The order of the levels of a Martin-type power law for strangeonium

In the continuum in three dimensions, H = −2∇² + V(r), in GeV and GeV⁻¹, for two quarks of mass 0.5, with V(r) = 7r^(1/10) − 8. A level's label starts with its number of radial nodes plus one. In what order do the lowest levels come, and how short a proof does each step have?

Bounds are rounded outwards (lower ones down, upper ones up), and each staircase's heights away from the curve that it bounds, sometimes with an extra margin. Gaps between levels come from the printed numbers.

At a fixed energy ε, w = √r times the radial function obeys w″ = Qw in the variable ln r, with Q = (ℓ + ½)² + 0.5r²(V − ε). By Sturm's theorem its zeros count the sector's levels below ε, and raising Q can only remove zeros. So a staircase above Q can prove that one level is below ε, and a staircase below Q that the next is above. The table lists consecutive levels from a validated integration, with the running number of states, not counting spin. It then gives the uncertified kinetic energy, the gap to the next level, between the middles of their intervals and relative to the lower one's kinetic energy, a separating ε, and the fewest steps found for the two staircases, with at most 60 each and round radii.

level | E between | states | ⟨T⟩ | gap | ε | steps
1s | 0.1491 and 0.1492 | 1 | 0.388 | 121% | 0.4 | 6 + 3
1p | 0.6203 and 0.6204 | 4 | 0.410 | 44% | 0.71 | 10 + 13
2s | 0.8015 and 0.8016 | 5 | 0.419 | 31% | 0.87 | 21 + 6
1d | 0.9293 and 0.9294 | 10 | 0.425 | 30% | 0.99 | 10 + 13
2p | 1.0550 and 1.0551 | 13 | 0.431 | 25% | 1.11 | 20 + 5
1f | 1.1614 and 1.1615 | 20 | 0.436 | 4.6% | – | none found
3s | 1.1814 and 1.1815 | 21 | 0.437 | 18% | 1.22 | 47 + 19
2d | 1.2585 and 1.2586 | 26 | 0.441 | 20% | 1.32 | 14 + 8
1g | 1.3484 and 1.3485 | 35 | 0.445 | – | – | –

Two of these pairs of staircases are written out below. On a step of height ±k², let a be k times its length in ln r. Then y = w′/w becomes k(y + k tanh a)/(k + y tanh a) for +k², and k(y − k tan a)/(k + y tan a) for −k². A finite first step starts w at y = k, and the last step adds a zero if it's entered with y < −k. A wall is an infinitely high step, which starts w at zero or ends the count. Each row gives the radius where a step ends, its height (proved in interval arithmetic), a, the new y and the zeros so far. The proof itself uses unrounded a and y.

For 1p < 0.71, Q = 2.25 − 4.355r² + 3.5r^(21/10), and a staircase above Q must give at least one zero:
r | height | a | y | zeros
1.55 | 2.26 | – | 1.503 | 0
2.25 | 0.58 | 0.2838 | 1.109 | 0
2.9 | −0.58 | 0.1933 | 0.7469 | 0
3.5 | −1.63 | 0.2401 | 0.3799 | 0
4.2 | −2.5 | 0.2883 | −0.08300 | 0
6.6 | −3.3 | 0.8211 | −2.139 | 0
7.8 | −1.21 | 0.1838 | −3.670 | 0
9.4 | 4.38 | 0.3905 | −8.307 | 0
13.5 | 36.06 | 2.174 | 7.056 | 1
∞ | wall | – | – | 1

For 2s > 0.71, Q = 0.25 − 4.355r² + 3.5r^(21/10), and a staircase below Q must give at most one zero:
r | height | a | y | zeros
0.245 | 0.17 | – | 0.4123 | 0
0.46 | 0.01 | 0.06300 | 0.3324 | 0
0.7 | −0.23 | 0.2014 | 0.2054 | 0
0.98 | −0.58 | 0.2562 | 0.005498 | 0
1.3 | −1.04 | 0.2882 | −0.2963 | 0
1.65 | −1.59 | 0.3006 | −0.7412 | 0
2.05 | −2.25 | 0.3256 | −1.497 | 0
2.7 | −3.32 | 0.5018 | −4.548 | 0
7.3 | −5.94 | 2.424 | −0.9212 | 1
8.3 | −4.3 | 0.2662 | −1.692 | 1
9.6 | −1.83 | 0.1968 | −2.613 | 1
11.5 | 3.31 | 0.3285 | −3.739 | 1
∞ | 15.22 | – | k ≈ 3.901 | 1

For 1d < 0.99, Q = 6.25 − 4.495r² + 3.5r^(21/10), and a staircase above Q must give at least one zero:
r | height | a | y | zeros
2.6 | 6.26 | – | 2.502 | 0
3.6 | 1.9 | 0.4486 | 1.747 | 0
4.4 | −0.44 | 0.1331 | 1.226 | 0
5.2 | −2.19 | 0.2472 | 0.7052 | 0
6.1 | −3.69 | 0.3066 | 0.08686 | 0
8.8 | −4.95 | 0.8153 | −2.185 | 0
10.5 | −1.15 | 0.1894 | −3.922 | 0
12.5 | 7.92 | 0.4907 | −7.216 | 0
16 | 37.81 | 1.518 | 24.74 | 1
∞ | wall | – | – | 1

For 2p > 0.99, Q = 2.25 − 4.495r² + 3.5r^(21/10), and a staircase below Q must give at most one zero:
r | height | a | y | zeros
1.1 | 1.08 | – | 1.039 | 0
1.6 | 0.13 | 0.1351 | 0.7841 | 0
2 | −0.73 | 0.1907 | 0.5261 | 0
2.4 | −1.64 | 0.2335 | 0.2018 | 0
2.8 | −2.58 | 0.2476 | −0.1980 | 0
3.2 | −3.52 | 0.2505 | −0.6969 | 0
3.8 | −4.9 | 0.3804 | −1.810 | 0
4.6 | −6.6 | 0.4908 | −5.105 | 0
9.8 | −9.78 | 2.365 | −0.7814 | 1
11 | −7.13 | 0.3084 | −1.800 | 1
12.5 | −3.39 | 0.2354 | −2.928 | 1
14.5 | 3.91 | 0.2935 | −4.093 | 1
∞ | 18.65 | – | k ≈ 4.319 | 1